C–H stretches of ethyl isothiocyanate with 2 quanta

In ethyl isothiocyanate (SMILES CCN=C=S), with the dihedral C–C–N–C near 175°, take 3 C–H bonds that share their C atom, namely those of the CH₃ group, and no other motion. With Δrᵢ a bond's extension and Morse parameters a = 1.93 Å⁻¹, let xᵢ = aᵢΔrᵢ ∈ ℝ, pᵢ = −i∂/∂xᵢ and yᵢ = 1 − exp(−xᵢ). Masses, angles and B3LYP/def2-SVP force constants, rounded, give in cm⁻¹

H = 67.5(p₁² + p₂² + p₃²) − 3.28p₁p₂ − 3.31(p₁p₃ + p₂p₃) + 36000(y₁² + y₂² + y₃²) + 300y₁y₂ + 250(y₁y₃ + y₂y₃).

With eigenvalues E₀ ≤ E₁ ≤ … counted by multiplicity, enclose the cluster E₄ to E₉, in which the bonds share 2 quanta. All claims are about this model, not about experiment.

Bounds, including derived ones and the highest Ritz value, are rounded outwards (lower ones down, upper ones up), and the fraction paid for each cross term is rounded up. Percentages come from the printed numbers.

Uncoupled, the Morse levels are 3117.691(v + ½) − 67.5(v + ½)². In products of those states the cluster's diagonal energies are 10457.7 for |200⟩, |020⟩; 10593.3 for |110⟩; 10593.1 for |101⟩, |011⟩; 10457.6 for |002⟩. Moving one quantum gives elements such as ⟨200|H|110⟩ = −40.1, ⟨200|H|101⟩ = −41.9, ⟨110|H|101⟩ = −30.7 and ⟨101|H|011⟩ = −29.3; for harmonic bonds 1 and 2 with a single quantum it would be −1.64·23.09 + 150/23.09 = −31.4, where 23.09 is √(36000/67.5). The eigenvalues of this block are the usual local-mode estimate, and are not bounds.

To count levels, pay for each cross term out of its two squares (2|ab| ≤ a² + b²). That leaves 0.95 of the pᵢ² terms and (0.991, 0.991, 0.992) of the yᵢ² terms, so H is at least a sum of Morse oscillators with levels 3025.044(v + ½) − 64.125(v + ½)² for bonds 1, 2 and 3026.570(v + ½) − 64.125(v + ½)² for bond 3. It gives E₄ ≥ 10155.5, which is 244 too low. But it has just 10 states with at most 2 quanta, and the lowest of the others, |030⟩, proves E₁₀ ≥ 12795.8.

That is 2162 above the highest Ritz value in those 10 products, 10633.86, so Temple's inequality, with that Ritz vector's variance, gives E₉ ≥ 10629.48. For the other levels it would divide by spacings inside the cluster. Lehmann's method needs only the outer gap: if (H − λ)(H − 12795.8) is negative on a j-dimensional space, then E_(10−j) > λ. The table gives the distance between Lehmann's and Ritz's bounds before rounding, for three levels and for the widest in the cluster, which is also given relative to the cluster's spread of 233.

quanta in the basis | functions | E₀ | E₄ | E₉ | widest | widest/spread | time
≤ 2 | 10 | 0.060 | 8.2 | 4.4 | 8.2 | 3.5% | 50 ms
≤ 4 | 35 | 0.00050 | 1.2 | 0.55 | 1.2 | 0.52% | 60 ms
≤ 6 | 84 | 8.7×10⁻⁶ | 0.014 | 0.0092 | 0.014 | 0.0060% | 200 ms
≤ 8 | 165 | 5.1×10⁻⁷ | 0.00036 | 0.00023 | 0.00036 | 0.00015% | 400 ms

The best enclosures are 4625.37490 ≤ E₀ ≤ 4625.37491 and the following. The last column is the Ritz state's weight on products with all quanta in one bond, uncertified.

level | enclosure | block's eigenvalue | which is | weight
E₄ | [10399.5644, 10399.5648] | 10402.64 | too high | 0.71
E₅ | [10446.5623, 10446.5628] | 10448.86 | too high | 0.94
E₆ | [10447.2483, 10447.2487] | 10449.53 | too high | 0.95
E₇ | [10583.2802, 10583.2806] | 10585.06 | too high | 0.29
E₈ | [10630.9637, 10630.9640] | 10632.57 | too high | 0.06
E₉ | [10632.2430, 10632.2433] | 10633.85 | too high | 0.05

The same calculation encloses the lower clusters. The lowest 3 levels of a cluster span [92.577, 92.579] with 1 quantum and [47.683, 47.685] with 2. So for these C–H bonds the span provably shrinks from 1 to 2 quanta.

Gaps and ratios use the printed bounds unless stated. Intermediate decimals and uncertified values are each rounded from full precision.